Second-order bounds on the dipole moment μ_z of GaS⁻

GaS⁻ has a bond of 2.15 Å, with z pointing from Ga to S. Ĥ is the Coulomb Hamiltonian of 10 electrons (38 more are frozen) in 8 orbitals: 10σ² 11σ² 5π⁴ 12σ² of Hartree–Fock (RHF) in aug-cc-pVDZ, and the 3 virtual combinations closest to the STO-3G space. Its rounded integrals define a finite-basis problem, not the continuum one. Energies are in Eh, with totals counted from E(RHF) = −2320.834 Eh. The Fock levels are 10σ −0.654 (83% on S), 11σ −0.273 (55% on Ga), 5π −0.134 (86% on S), 12σ −0.106 (67% on Ga), 6π 0.347 (86% on Ga) and 13σ 0.580 (63% on Ga). Percentages are uncertified weights of orbitals on atoms and, below, of vectors in excitations i → a of the RHF determinant (only the largest are listed).

ψ is the lowest of 328 ¹A₁ states (in C₂v), and A is the dipole moment μ_z, Σqz over all charges q, about the centre of nuclear charge (in D). Operators are projected on these states. Enclose ⟨A⟩ in ψ with a width quadratic in the error of the trial states φ: the normalized Møller–Plesset wavefunctions through a given order. A sharp floor under the second level may be used. Bounds are rounded outwards. Widths are taken from the printed bounds; other table entries, intermediate steps and diagnostics use unrounded values.

As exceptions, shares of the width and ratios quoted in the text come from the printed numbers. The bound s on the sine of φ's angle to ψ is rounded up.

The one-electron matrix of A has the rounded eigenvalues −9.56, −6.61 (×2), −4.33, 0.69, 3.22 (×2), 7.78, and the frozen electrons add 30.12. Filling the unrounded ones from either end with 5 pairs gives A₋ = −22.8 ≤ A ≤ A₊ = 51.3. The second ¹A₁ level (91% 5π → 6π), rounded down, is β = 0.179. A verified Cholesky factorization of Ĥ − β plus a rank-one term proves that only ψ lies below it (this step needs the whole matrix, and is not timed below). Let E and a be the means in φ, r = (Ĥ − E)φ, σ = ‖r‖ and f = (A − a)φ. By Temple and Eckart, the sine of φ's angle to ψ is at most s = σ/√(σ² + (β − E)²).

For x ⊥ φ, subtracting [Ĥ, |x⟩⟨φ| − |φ⟩⟨x|] from A leaves ⟨A⟩ unchanged since ψ is an eigenstate (the hypervirial theorem). In φ, the mean becomes a′ = a − 2⟨r, x⟩ and the spread ρ = ‖f − Kx‖, where K is Ĥ − E projected off φ. Splitting ψ along and across φ then puts ⟨A⟩ between a′ ∓ 2sρ + s²(A∓ − a′ ∓ 2σ‖x‖), and solving Kx ≈ f removes the term linear in s.

Order 6 has E = −0.0426 and σ = 0.02158, so s = 0.02158/√(0.02158² + 0.2216²) ≈ 0.097. It has a = −2.615, ‖f‖ = 7.342 and ⟨r, f⟩ = 0.0102. On f, K has mean 0.48485 and root mean square 0.50708, so the best multiple is x = (0.48485/0.50708²) f = 1.89 f, with ρ = 7.342×√(1 − (0.48485/0.50708)²) ≈ 2.15. With x minimizing ρ among m vectors f, Kf, …:
m | ms | ρ | ‖x‖ | a′ | 2sρ | lower | upper
0 | – | 7.34 | 0 | −2.615 | 1.42 | −4.3 | −0.6
1 | 0.4 | 2.15 | 13.8 | −2.654 | 0.417 | −3.3 | −1.7
2 | 2 | 1.33 | 14.8 | −2.639 | 0.257 | −3.1 | −1.8
4 | 4 | 0.736 | 15.8 | −2.635 | 0.143 | −2.98 | −1.97
8 | 6 | 0.0808 | 16.6 | −2.637 | 0.0157 | −2.85 | −2.10
16 | 8 | 0.000464 | 16.7 | −2.637 | 9.00×10⁻⁵ | −2.84 | −2.12

At m = 8 the bounds are −2.637 − 0.0157 − 0.00939×(20.16 + 0.72) and −2.637 + 0.0157 + 0.00939×(53.94 + 0.72). The two terms in ρ are then 4.2% of the width, against 77% at m = 0. The last x is 63% 5π → 6π and 26% 12σ → 13σ, and its largest contributions to a′ − a are −0.062 (5π → 6π), 0.031 (5π² → 6π²) and 0.017 (5π² 12σ → 6π² 13σ).

Diagonalization gives −2.63, from which these errors are counted. Each row uses the first m within 15% of its best width, and the last column divides its width by 0.634, the distance from RHF's −3.269 to the uncertified true −2.635 (A₋ or A₊ marks a bound no better than that):
φ | dimension | σ | s | error of a | of the last a′ | width at m = 0 | m used | lower | upper | relative width
RHF | 1 | 0.199 | 0.745 | −0.63 | 0.15 | 63 | 2 | −21 | 35 | 88
order 1 | 44 | 0.0868 | 0.375 | −0.46 | 0.011 | 23 | 4 | −7 | 6 | 21
order 2 | 251 | 0.0526 | 0.233 | −0.013 | −0.0089 | 12 | 8 | −3.9 | 0.5 | 6.9
order 3 | 328 | 0.0396 | 0.177 | −0.072 | −0.0056 | 7.6 | 8 | −3.4 | −0.8 | 4.1
order 4 | 328 | 0.0320 | 0.143 | 0.027 | −0.0039 | 5.8 | 8 | −3.1 | −1.4 | 2.7
order 6 | 328 | 0.0216 | 0.0969 | 0.020 | −0.0017 | 3.7 | 8 | −2.85 | −2.10 | 1.2
order 8 | 328 | 0.0145 | 0.0652 | 0.013 | −0.00076 | 2.3 | 8 | −2.74 | −2.39 | 0.55

From order 1 to order 8, s falls 5.8-fold, the plain width 10-fold and the corrected one 37-fold. The RHF value, −3.269, is first excluded by order 4, and order 8 proves that correlation in this space raises ⟨A⟩ by 0.52 to 0.88 D. ⟨A⟩ is negative, as order 3 is the first to prove. Of the uncertified shift, 0.634, changes of occupation (chiefly 11σ −0.025, 5π −0.046, 12σ −0.032, 6π +0.080 and 13σ +0.025) supply 0.435. The other 0.199 is off-diagonal, A_pq times the density matrix, with its largest terms from 5π–6π (4×2.86×0.0555 ≈ 0.63), 12σ–13σ (2×4.20×(−0.0342) ≈ −0.29) and 11σ–12σ (2×5.98×(−0.0105) ≈ −0.13).

Changing Ga–S from 2.15 Å, with new orbitals, order 8 gives:
Ga–S | RHF | range | s | m | ρ | a′ | lower | upper
1.90 Å | −1.13 | [−20.2, 47.7] | 0.0044 | 16 | 0.00017 | −0.6616 | −0.6620 | −0.6607
2.50 Å | −6.26 | [−26, 57.3] | 0.82 | 2 | 4.2 | −6 | A₋ | 47
2.90 Å | −9.31 | [−29.3, 65.1] | no bound | – | – | – | – | –
3.40 Å | −11.54 | [−34, 76] | no bound | – | – | – | – | –